Three charges: finding a lower bound with a short, complete proof

Particles 1 and 2 move with masses 1 and 4 and charges −1 and −1, around a fixed particle 3 of charge 2. The distances of 1 and 2 from 3 are a and b, and from each other u. Throughout, ∇² stands for Σ∇ᵢ²/mᵢ and ∇f·∇g for Σ∇ᵢf·∇ᵢg/mᵢ, summed over the moving particles. E is the ground-state energy. In units with ħ = 1, in which the Coulomb energy of unit charges at unit distance is 1,
  H = −∇²/2 + V, with V = −2/a − 2/b + 1/u.
A large variational calculation gives a computed E, which guides the searches but is not used in the proofs. The task is to prove a lower bound without a basis set, and to find an upper bound.

The configurations are |a − b| ≤ u ≤ a + b. The cosines of the triangle's angles at 1, 2 and 3 are c₁ = (a² + u² − b²)/(2au), c₂ = (b² + u² − a²)/(2bu) and c = (a² + b² − u²)/(2ab). The lowest state is unique and has no nodes, so it is a function of a, b and u. With Δ = ∇²,
  |∇a|² = 1, |∇b|² = 1/4, |∇u|² = 5/4, ∇a·∇b = 0, ∇a·∇u = c₁, ∇b·∇u = c₂/4, Δa = 2/a, Δb = 1/(2b), Δu = 5/(2u).

The local energy of φ = exp(−S) is
  W = Hφ/φ = V + ΔS/2 − |∇S|²/2.
For any state ψ of this form, integration by parts gives ⟨ψ|H − W|ψ⟩ = ∫|∇ψ − ψ∇φ/φ|²/2 ≥ 0, so E ≥ inf W (Barta's inequality). Here S must be finite inside the region. It may have cusps, but no kink across a surface, which would add a delta function to W. To be checked by hand, the proof must be short, so allow at most 60 terms in the numerator of W minus a constant, as one fraction in a, b and u. Limits are for ε → 0⁺. Proved bounds are rounded outwards.

A beam search adds simple terms to S one at a time, within that limit, with constants sized from the variational calculation. At each step it keeps up to three forms of S, judged by their gap to the computed E and the length of the numerator, and in all it tries about 110. The steps below retrace the start of the winning form, and show in hindsight that all but the last fall short of the final bound. Each new term is compared with others that are picked afterwards, from those that do clearly worse, or from the best few of those that are too long for the search.

Start with S = αa + βb, for which
  W = (α − 2)/a + (β − 8)/(4b) + 1/u − α²/2 − β²/8.
A search over simple configurations finds a few that bound inf W from above.
  At a = 0.2, b = ε, u = 0.2 + ε (particle 2 at 3, in line on opposite sides of 3), εW tends to C₁ = β/4 − 2, which must not be negative.
  At a = ε, b = 1/ε, u = 1/ε + ε (particle 1 at 3, particle 2 far away, in line on opposite sides of 3), εW tends to C₂ = α − 2, which must not be negative.
  At a = 2/ε, b = 1/ε, u = 1/ε (both far away, in line on the same side of 3), W tends to W₁ = −α²/2 − β²/8.
So inf W ≤ W₁ + 7C₁ + 2C₂ = −α²/2 − β²/8 + 2α + 7β/4 − 18 = −79/8 − (α − 2)²/2 − (β − 7)²/8. Whatever the coefficients, that is at most −9.8.

Some candidates for a term γf, with all the coefficients optimized (computed):
  f | terms in the numerator | best γ | inf W
  ab/(a + b) | 16 | 0.64 | −9.22
  bu/(3 + b + u)² | 105 | no gain (meaning under about 1% of what is left to gain)
The winning form has f = ab/(a + b), for which Δf = a/(2b(a + b)) + 2b/(a(a + b)) − a/(a + b)² − 4b/(a + b)² + 5ab/(2(a + b)³), so that S = αa + βb + γab/(a + b).
The winning form has one more term, ln(1 + a), which raises inf W to about −8.90 (computed). But no short proof is found beyond this step, so stop here.
This step's optimum has α ≈ 1.56, β ≈ 7.36 and γ ≈ 0.637. To leave room to round the coefficients, aim for E ≥ −9.3.

Round the coefficients to fractions one at a time, optimizing the rest again. Repeat with larger denominators, and keep the shortest proof found. With S = 8a/5 + 37b/5 + 3ab/(5(a + b)),
  ∂S/∂a = 8/5 + 3b/(5(a + b)) − 3ab/(5(a + b)²) = (8a² + 16ab + 11b²)/(5(a + b)²)
  ∂S/∂b = 37/5 + 3a/(5(a + b)) − 3ab/(5(a + b)²) = (40a² + 74ab + 37b²)/(5(a + b)²)
  ∂S/∂u = 0
  ΔS = 16/(5a) + 37/(10b) + 3a/(10b(a + b)) + 6b/(5a(a + b)) − 3a/(5(a + b)²) − 12b/(5(a + b)²) + 3ab/(2(a + b)³)
Multiply W + 9.3 by D = 200abu(a + b)⁴, which is positive, one part at a time:
  D(V + 9.3) = 200a⁵b − 400a⁵u + 800a⁴b² − 2000a⁴bu + 1200a³b³ − 4000a³b²u + 800a²b⁴ − 4000a²b³u + 200ab⁵ − 2000ab⁴u − 400b⁵u + 1860a⁵bu + 7440a⁴b²u + 11160a³b³u + 7440a²b⁴u + 1860ab⁵u
  DΔS/2 = 400a⁵u + 1830a⁴bu + 3500a³b²u + 3400a²b³u + 1770ab⁴u + 440b⁵u
  D|∇S|²/2 = 4abu(8a² + 16ab + 11b²)² + abu(40a² + 74ab + 37b²)²
    = 1856a⁵bu + 6944a⁴b²u + 10164a³b³u + 6884a²b⁴u + 1853ab⁵u
  N = D(W + 9.3) = 200a⁵b + 800a⁴b² − 170a⁴bu + 1200a³b³ − 500a³b²u + 800a²b⁴ − 600a²b³u + 200ab⁵ − 230ab⁴u + 40b⁵u + 4a⁵bu + 496a⁴b²u + 996a³b³u + 556a²b⁴u + 7ab⁵u
Take out squares, and factors that can't be negative in any configuration:
  N = 10b³u(a − 2b)² + 10ab(17a³ + 50a²b + 61ab² + 19b³)(a + b − u) + 30a⁵b + 130a⁴b² + 90a³b³ + 10ab⁵ + 4a⁵bu + 496a⁴b²u + 996a³b³u + 556a²b⁴u + 7ab⁵u
In the final forms, every term is a product of squares and of factors that are nonnegative in the allowed ranges, so W ≥ −9.3 everywhere, and E ≥ −9.3.

For an upper bound, try ψ = P exp(−S), with S = αa + βb + γu and P a polynomial. With the parameters optimized (computed), a constant polynomial gives −8.530. Add up to three more terms, one at a time, for as long as each closes at least 5% of the gap to the computed E and leaves the working short.
For the first of them, eight candidates are tried. The best, and a few of those that do clearly worse, would give:
  (a − b)²: −8.531
  a: −8.530
  b: −8.530
  au: −8.530
Keep (a − b)².
The other seven are tried for the next term, and are listed in the same way:
  u: −8.533
  u²: −8.532
  bu: −8.531
  b: −8.531
  a: −8.531
Keep u.
The other six are tried for the next term, and are listed in the same way:
  a: −8.53362
  b: −8.53358
  u²: −8.53317
Keep a.

Take S = 7a/6 + 39b/5 + 2u/7 and P = 14 + 2(a − b)² + 9u − 5a. By the variational principle E ≤ ⟨WP² + |∇P|²/2⟩/⟨P²⟩, where ⟨X⟩ is the mean of X with weight exp(−2S). Here
  W = V + ΔS/2 − |∇S|²/2 = −5/(6a) − 1/(20b) + 19/(14u) − 367643/44100 − c₁/3 − 39c₂/70
  P² = 196 − 140a + 252u + 81a² − 112ab − 90au + 56b² + 81u² − 20a³ + 40a²b + 36a²u − 20ab² − 72abu + 36b²u + 4a⁴ − 16a³b + 24a²b² − 16ab³ + 4b⁴
  |∇P|²/2 = 505/8 − 20a + 20b − 45c₁ + 10a² − 20ab + 36ac₁ − 9ac₂ + 10b² − 36bc₁ + 9bc₂
Put a = q + v, b = q + w and u = v + w. The volume element is proportional to (q + v)(q + w)(v + w), with q from 0 to ∞, v from 0 to ∞ and w from 0 to ∞. Every integrand is then a polynomial times an exponential, and ∫qⁿ exp(−kq) = n!/kⁿ⁺¹.
With the exact means, ⟨P²⟩ ≈ 446.80 and ⟨WP² + |∇P|²/2⟩ ≈ −3812.8, which proves E ≤ −8.533.

Together, −9.3 ≤ E ≤ −8.533, a window of 0.767. The continuum starts at −8, so the state is bound.